Four spins coupled to two boson modes

X and Z are Pauli matrices, a string is a product of them, and a₁ and a₂ annihilate bosons. Enclose the lowest eigenvalue E₀ of
  (a) H = Z₂Z₄ − 2Z₃Z₄ − X₁ − 4X₂ − 2X₃ − 2X₄ + a₁†a₁ + (a₁ + a₁†)(Z₁ + Z₂ + Z₃) + a₂†a₂ + (a₂ + a₂†)(Z₁ + Z₄)
  (b) H = −Z₂Z₄ − Z₃Z₄ − 3X₁ − X₂ − 2X₃ − 2X₄ + a₁†a₁ + (a₁ + a₁†)(Z₁ + Z₂ + Z₃) + a₂†a₂ + (a₂ + a₂†)(2Z₁ + Z₄)
  (c) H = Z₂Z₄ − Z₃Z₄ − 4X₁ − 4X₂ − 3X₃ − 4X₄ + a₁†a₁ + (a₁ + a₁†)(Z₁ + 2Z₂ + Z₃) + 2a₂†a₂ + (a₂ + a₂†)(Z₁ + Z₄)

Bounds are rounded outwards (lower ones down, upper ones up). Percentages come from the rounded numbers as printed.

(a) A mode of frequency ω that couples to a spin operator Q has ωa†a + (a + a†)Q = ω(a + Q/ω)†(a + Q/ω) − Q²/ω. The first term is nonnegative, and is dropped. Here Q²/ω is
  (Z₁ + Z₂ + Z₃)²/1 = 3 + 2Z₁Z₂ + 2Z₁Z₃ + 2Z₂Z₃, for a₁
  (Z₁ + Z₄)²/1 = 2 + 2Z₁Z₄, for a₂
so H ≥ −5 + K, with K = Z₂Z₄ − 2Z₃Z₄ − X₁ − 4X₂ − 2X₃ − 2X₄ − 2Z₁Z₂ − 2Z₁Z₃ − 2Z₂Z₃ − 2Z₁Z₄. On any set of mutually anticommuting strings P, Σ⟨P⟩² ≤ 1, because the operator Σ⟨P⟩P has the mean Σ⟨P⟩² and squares to that same number. These inequalities can be added with weights. The weighted sets
  4 × {X₂, Z₁Z₂}
  2 × {X₁, Z₁Z₃}
  2 × {X₃, Z₁Z₃}
  4 × {X₂, Z₂Z₃}
  4 × {X₄, Z₁Z₄}
  2 × {Z₂Z₄, X₂}
  3 × {Z₃Z₄, X₃}
  1 × {Z₃Z₄, X₄}
add up to 2⟨Z₂Z₄⟩² + 4⟨Z₃Z₄⟩² + 2⟨X₁⟩² + 10⟨X₂⟩² + 5⟨X₃⟩² + 5⟨X₄⟩² + 4⟨Z₁Z₂⟩² + 4⟨Z₁Z₃⟩² + 4⟨Z₂Z₃⟩² + 4⟨Z₁Z₄⟩² ≤ 22. By Cauchy–Schwarz, with each squared coupling divided by its coefficient in that sum,
  ⟨K⟩² ≤ 22·(1/2 + 4/4 + 1/2 + 16/10 + 4/5 + 4/5 + 4/4 + 4/4 + 4/4 + 4/4) = 1012/5,
so E₀ ≥ −19.2268.

For an upper bound, give the spins (⟨Z⟩, ⟨X⟩) = (1, 0), (0.8, 0.6), (0.96, 0.28), (0.96, 0.28), so that ⟨Q⟩ is 2.76 for a₁ and 1.96 for a₂. A coherent state with a = −⟨Q⟩/ω adds −⟨Q⟩²/ω, and ⟨H⟩ = 0.8·0.96 − 2·0.96·0.96 − 4·0.6 − 2·0.28 − 2·0.28 − 7.6176 − 3.8416 = −16.0544.

Hence −19.2268 ≤ E₀ ≤ −16.0544, a gap of 20% of the trial energy's depth below the mean over all spin states with no bosons (at 0).

(b) Here Q²/ω is
  (Z₁ + Z₂ + Z₃)²/1 = 3 + 2Z₁Z₂ + 2Z₁Z₃ + 2Z₂Z₃, for a₁
  (2Z₁ + Z₄)²/1 = 5 + 4Z₁Z₄, for a₂
so H ≥ −8 + K, with K = −Z₂Z₄ − Z₃Z₄ − 3X₁ − X₂ − 2X₃ − 2X₄ − 2Z₁Z₂ − 2Z₁Z₃ − 2Z₂Z₃ − 4Z₁Z₄. The weighted sets
  4 × {X₁, Z₁Z₂}
  3 × {X₁, Z₁Z₃}
  1 × {X₃, Z₁Z₃}
  1 × {X₂, Z₂Z₃}
  3 × {X₃, Z₂Z₃}
  2 × {X₁, Z₁Z₄}
  6 × {X₄, Z₁Z₄}
  2 × {Z₂Z₄, X₂}
  2 × {Z₃Z₄, X₃}
add up to 2⟨Z₂Z₄⟩² + 2⟨Z₃Z₄⟩² + 9⟨X₁⟩² + 3⟨X₂⟩² + 6⟨X₃⟩² + 6⟨X₄⟩² + 4⟨Z₁Z₂⟩² + 4⟨Z₁Z₃⟩² + 4⟨Z₂Z₃⟩² + 8⟨Z₁Z₄⟩² ≤ 24. By Cauchy–Schwarz,
  ⟨K⟩² ≤ 24·(1/2 + 1/2 + 9/9 + 1/3 + 4/6 + 4/6 + 4/4 + 4/4 + 4/4 + 16/8) = 208,
so E₀ ≥ −8 − 4√13 ≥ −22.4223.

For an upper bound, give the spins (⟨Z⟩, ⟨X⟩) = (0.96, 0.28), (0.96, 0.28), (0.96, 0.28), (0.96, 0.28), so that ⟨Q⟩ is 2.88 for a₁ and 2.88 for a₂. Then ⟨H⟩ = −0.96·0.96 − 0.96·0.96 − 3·0.28 − 0.28 − 2·0.28 − 2·0.28 − 8.2944 − 8.2944 = −20.672.

Hence −22.4223 ≤ E₀ ≤ −20.672, a gap of 8.5% of the trial energy's depth below the mean over all spin states with no bosons (at 0).

(c) Here Q²/ω is
  (Z₁ + 2Z₂ + Z₃)²/1 = 6 + 4Z₁Z₂ + 2Z₁Z₃ + 4Z₂Z₃, for a₁
  (Z₁ + Z₄)²/2 = 1 + Z₁Z₄, for a₂
so H ≥ −7 + K, with K = Z₂Z₄ − Z₃Z₄ − 4X₁ − 4X₂ − 3X₃ − 4X₄ − 4Z₁Z₂ − 2Z₁Z₃ − 4Z₂Z₃ − Z₁Z₄. The weighted sets
  7 × {X₁, Z₁Z₂}
  1 × {X₂, Z₁Z₂}
  4 × {X₃, Z₁Z₃}
  6 × {X₂, Z₂Z₃}
  1 × {X₃, Z₂Z₃}
  2 × {X₄, Z₁Z₄}
  2 × {Z₂Z₄, X₄}
  2 × {Z₃Z₄, X₄}
add up to 2⟨Z₂Z₄⟩² + 2⟨Z₃Z₄⟩² + 7⟨X₁⟩² + 7⟨X₂⟩² + 5⟨X₃⟩² + 6⟨X₄⟩² + 8⟨Z₁Z₂⟩² + 4⟨Z₁Z₃⟩² + 7⟨Z₂Z₃⟩² + 2⟨Z₁Z₄⟩² ≤ 25. By Cauchy–Schwarz,
  ⟨K⟩² ≤ 25·(1/2 + 1/2 + 16/7 + 16/7 + 9/5 + 16/6 + 16/8 + 4/4 + 16/7 + 1/2) = 16615/42,
so E₀ ≥ −26.8896.

For an upper bound, give the spins (⟨Z⟩, ⟨X⟩) = (−0.96, 0.28), (−0.96, 0.28), (−0.96, 0.28), (−0.28, 0.96), so that ⟨Q⟩ is −3.84 for a₁ and −1.24 for a₂. Then ⟨H⟩ = (−0.96)·(−0.28) − (−0.96)·(−0.28) − 4·0.28 − 4·0.28 − 3·0.28 − 4·0.96 − 14.7456 − 0.5·1.5376 = −22.4344.

Hence −26.8896 ≤ E₀ ≤ −22.4344, a gap of 20% of the trial energy's depth below the mean over all spin states with no bosons (at 0).